Onsager's bound for 40 line charges in a round harmonic trap

40 classical line charges (or point vortices) move in a plane: 10 of kind A (charge q = 3, stiffness s = 1) and 30 of kind B (charge q = 1, stiffness s = 4). A pair at distance r has the energy −qq′ ln r, and the trap gives each particle qsρ²/2, where ρ is its distance from the centre. A charge 4 of the same sign is fixed at the centre. Enclose the lowest energy E₀.

Bounds are rounded outwards (lower ones down, upper ones up). Percentage gaps come from the printed bounds.

Onsager's idea is to smear each charge over a disc of radius a. By Newton's theorem that can only lower the repulsions, and it adds the self-energy q²(1/8 − ½ ln a). The result is a charged fluid, whose energy is convex in its density, so it can't lie below the fluid's equilibrium.

The fluid. A layer that encloses the charge y balances at ρ² = y/s, and adds (y/2)(1 − ln(y/s)) per unit charge, whose integral is y²(3/8 − ¼ ln(y/s)). Stiffer kinds lie inside, with empty gaps between them.
kind | y | ρ | energy
B | 4 to 34 | 1 to 2.915 | −190.98
A | 34 to 64 | 5.831 to 8 | −2137.08
The total is −2328.06.

Smearing also raises a particle's trap energy by (1/4)qsa². The two costs are least at a² = q/s, when the disc has the fluid's density, and then total q²(3/8 − ½ ln a). The table uses the unrounded a.
kind | a | cost each | cost in all
A | 1.7321 | 0.90312 | 9.03
B | 0.5 | 0.72157 | 21.65
Subtracting 30.68 gives E₀ ≥ −2358.74.

The best of 300 numerical descents gives −2358.74 ≤ E₀ ≤ −2354.24. Its particles lie at these ρ:
kind | fluid | crystal | 2a | median distance to the nearest particle of any kind
A | 5.83–8.00 | 10 at 6.89 | 3.46 | 4.26
B | 1.00–2.92 | 12 at 1.48–1.61, 18 at 2.45–2.51 | 1.00 | 0.84

Overlapping discs account for 1.5% of the gap (uncertified, from unrounded values): 36 BB pairs within 1.00, the closest at 0.81. The rest is the smeared crystal's energy above the fluid's. Relative to Σq² = 120, the gap is 3.8%. Other shapes, each at its best size, do no better:
smearing | lower bound | gap
hollow rings | −2364.6 | 8.6%
Gaussian clouds | −2361.06 | 5.7%
discs of one radius, 0.894 | −2379.8 | 21%